A nuclear rotor with a frozen quasiparticle at spin 33/2: bounds from sums of squares

A rigid core with rotational constants a_k = 6, 2, 1 carries a fixed angular momentum j = (0, 0, 11/2). Its energy is Σ a_k (S_k − j_k)², less the constant 30.25. On the 34 states of S = 33/2, with [S_x, S_y] = iS_z,
H = 6 S_x² + 2 S_y² + S_z² − 11 S_z.
Bound the lowest eigenvalue E.

Bounds are rounded outwards (lower ones down, upper ones up). Gaps and percentages come from the printed numbers, unless stated otherwise.

A coherent state along the unit vector n has ⟨S_x²⟩ = 264 n_x² + 8.25, so ⟨H⟩ = 1584 n_x² + 528 n_y² + 264 n_z² − 181.5 n_z + 74.25. At n = (0, 0, 1), E ≤ 156.8. At the unrounded minimum the curvatures of ⟨H⟩/S are 43.00 and 171.0, so harmonic fluctuations would lower its 156.75 by (√171.0 − √43.00)²/4, to 146.12 (uncertified). With m the projection on the unrounded best n, the states m = 31/2 and 29/2 lie 107 and 208 above m = 33/2, and |⟨33/2|H|29/2⟩| ≈ 46.0. Mixing m ≥ 29/2 gives E ≤ 147.05, m ≥ 25/2 gives E ≤ 145.72 and m ≥ 17/2 gives E ≤ 145.51.

Berezin–Lieb. H is an integral over coherent-state projectors, which resolve the identity, of a function found by S_x → 17.5 n_x and S_x² → 17.5·18 n_x² − 8.75. So E is at least that function's minimum on the sphere. The function is 1890 n_x² + 630 n_y² + 315 n_z² − 192.5 n_z − 78.75. Adding −220.5 (n² − 1) and completing squares, E ≥ −78.75 + 220.5 − 96.25²/94.5 ≥ 43.7.

Real squares. Adding −0.68 times the Casimir S_x² + S_y² + S_z² = 288.75 gives H − 196.35 = 5.32 S_x² + 1.32 S_y² + 0.32 S_z² − 11 S_z. Completing each square, E ≥ 196.35 − 5.5²/0.32 ≥ 101.8. Equality would need the sharp values S_x = 0, S_y = 0 and S_z ≈ 17.2, against ΔS_x ΔS_y ≥ |⟨S_z⟩|/2 ≈ 8.6.

Complex squares are positive too, and bring in the commutators:
A = 5.2574 S_x + 2.571 iS_y, A†A = 27.64025476 S_x² + 6.610041 S_y² − 13.5167754 S_z,
B = 0.2574 S_z − 4.2145, B†B = 0.06625476 S_z² − 2.1696246 S_z + 17.76201025.
With −0.7426 times the Casimir,
H − 214.42575 = 5.2574 S_x² + 1.2574 S_y² + 0.2574 S_z² − 11 S_z = A†A/5.2574 + B†B/0.2574 + r S_y² − 4.2145²/0.2574,
where r = 1.2574 − 2.571²/5.2574 ≈ 0.00012 > 0. So E ≥ 214.42575 − 4.2145²/0.2574 ≥ 145.420.

Diagonalization gives E ≤ 145.5024, which is about 11.2 below the best coherent state's 156.75. Gaps are shares of that 11.2. The ground state's unrounded moments give ⟨A†A/5.2574⟩ ≈ 0.00098, ⟨B†B/0.2574⟩ ≈ 0.079 and ⟨r S_y²⟩ ≈ 0.0019. The harmonic estimate is too high by 5.5%. The best sums of squares of polynomials of degree d in the spin give these bounds, beside the (uncertified) moments of their dual solutions. Each row has its own certificate, which isn't printed, so d = 1 can beat the rounded squares above.
d | operators | E ≥ | gap | ⟨S_x²⟩ | ⟨S_y²⟩ | ⟨S_z²⟩ | ⟨S_z⟩ | time
1 | 4 | 145.4222 | 0.72% | 4.00 | 16.74 | 268.01 | 16.37 | 20 ms
2 | 9 | 145.5022 | 0.0018% | 4.03 | 16.63 | 268.10 | 16.36 | 70 ms
exact | – | 145.5023 | – | 4.03 | 16.63 | 268.10 | 16.36 | –

For other spins, with the linear terms multiplied by S/16.5, the energy, that scale and each method's gap are below. The row S = 33/2 uses the figures above, and the others unrounded ones.
S | E ≤ | scale | Berezin–Lieb | real squares | d = 1 | d = 2
4 | 18.4 | 2.97 | 899% | 346% | 0.75% | 0.045%
8 | 47.8 | 5.60 | 906% | 376% | 1.1% | ≤0.01%
33/2 | 145.6 | 11.2 | 909% | 390% | 0.72% | 0.0018%
33 | 472.8 | 22.2 | 903% | 394% | 0.39% | ≤0.01%
66 | 1671.8 | 44.2 | 902% | 397% | 0.20% | ≤0.01%